Weighted Anderson clusters for a spin-(1, ½, 1) Heisenberg strip with three sites, one triangle and one square per cell

Each cell n ∈ ℤ has spins aₙ, bₙ and cₙ of lengths 1, ½ and 1 (ħ = 1), and

H = Σₙ [aₙ·bₙ + aₙ·aₙ₊₁ + 2 (aₙ·bₙ₊₁ + bₙ·cₙ + cₙ·aₙ₊₂) + bₙ·cₙ₊₁].

Bound the ground-state energy per cell, e, by sharing each coupling among its copies in a finite cluster, equally and then optimally.

Gaps come from the printed, rounded bounds.

If the translates of K add up to H, then e is at least K's lowest level. All bounds are verified and rounded outwards. On the consecutive sites c₁, a₂, b₂, c₂, a₃, b₃, c₃ (written c₁…c₃), equal shares give

K = (1/2) (a₂·b₂ + a₃·b₃) + a₂·a₃ + 2 (a₂·b₃ + c₁·a₃) + b₂·c₂ + b₃·c₃ + b₂·c₃.

The lowest sectors of K begin at −7.513 for total spin 0 (21 multiplets), −7.986 for 1 (51), −8.41002 for 2 (55) and −5.957 for 3 (39). So e ≥ −8.411.

The lowest multiplet has ⟨a₂·b₂⟩ = −0.45 and ⟨a₃·b₃⟩ = 0.25; ⟨b₂·c₂⟩ = −0.73 and ⟨b₃·c₃⟩ = −0.56. To first order, moving part of a positive coupling to a copy with a higher mean raises the level. Optimizing and rounding gives

K = −0.75 a₂·b₂ + 1.75 a₃·b₃ + a₂·a₃ + 2 a₂·b₃ + 0.75 b₂·c₂ + 1.25 b₃·c₃ + b₂·c₃ + 2 c₁·a₃.

The lowest sectors of K begin at −7.716 for total spin 0, −7.869 for 1, −7.8801 for 2 and −6.345 for 3. So e ≥ −7.881. This cluster's −7.875 in the table below uses the shares before rounding.

Matrix-product states of bond dimension χ give e ≤ −4.796 (χ = 2), −5.578 (χ = 4), −5.963 (χ = 8), −6.062 (χ = 16), −6.137 (χ = 32) and −6.166 (χ = 48). For 6 of the 10 clusters tried, picked by their results, the table has the lower bound with equal shares, that level's total spin, and the bound with optimized shares. A gap is the distance to −6.166 as a fraction of |e| ≈ 6.166.

cluster | spins | states | equal shares | total spin | gap | optimized | gap | time
b₁…b₃ | 7 | 648 | −8.782 | ½ | 42% | −8.080 | 31% | 0.05 s
a₁…a₃ | 7 | 972 | −8.176 | 0 | 33% | −7.927 | 29% | 0.06 s
c₁…c₃ | 7 | 972 | −8.411 | 2 | 36% | −7.875 | 28% | 0.08 s
a₁…b₃ | 8 | 1944 | −8.271 | ½ | 34% | −7.687 | 25% | 0.1 s
b₁…a₄ | 9 | 5832 | −7.671 | ½ | 24% | −7.095 | 15% | 0.3 s
a₁…a₄ | 10 | 17496 | −7.213 | ½ | 17% | −6.980 | 13% | 1 s

So −6.980 ≤ e ≤ −6.166. The lower bound comes from the row a₁…a₄, by a separate certificate that is not printed. On a₁…b₃ optimizing gains 0.584. With the rest kept equal, reweighting aₙ·bₙ and aₙ·aₙ₊₁ alone recovers 87% of the unrounded gain; aₙ·bₙ₊₁ and bₙ·cₙ alone, 35% (separate gains need not add up).

On a₁…a₄, the rounded shares below, listed from left to right, prove e ≥ −6.983. This cluster's −6.980 in the table above uses the shares before rounding. At the optimum, some state of the lowest level gives all copies of a term one mean. The means are uncertified.

term | copies' means at equal shares | new shares | common mean at the optimum | trial state
aₙ·bₙ | −0.38, 0.06, 0.16 | −0.02, 0.44, 0.58 | −0.009 | 0.050
aₙ·aₙ₊₁ | −1.17, −0.51, −0.14 | 0.22, 0.28, 0.5 | −0.542 | −0.543
aₙ·bₙ₊₁ | −0.70, −0.79 | 1.28, 0.72 | −0.830 | −0.552
bₙ·cₙ | −0.39, −0.41, −0.57 | 0.67, 0.98, 0.35 | −0.496 | −0.763
bₙ·cₙ₊₁ | −0.39, −0.49 | 0.71, 0.29 | −0.315 | 0.001
cₙ·aₙ₊₂ | −1.86, −1.85 | 1.04, 0.96 | −1.731 | −1.522

With coupling J on aₙ·bₙ₊₁, bₙ·cₙ and cₙ·aₙ₊₂, the cluster c₁…c₃ has these rounded best shares. The upper bounds use χ ≤ 16.

J | equal-share bound | shares of aₙ·bₙ | bₙ·cₙ | e ≥ | e ≤
0.5 | −3.792 | 0.3, 0.7 | 0.4, 0.1 | −3.631 | −2.889
1 | −5.194 | −0.25, 1.25 | 0.75, 0.25 | −4.830 | −3.452
3 | −11.853 | −1, 2 | 0.5, 2.5 | −11.181 | −8.911
4 | −15.393 | −1, 2 | 0.25, 3.75 | −14.560 | −11.806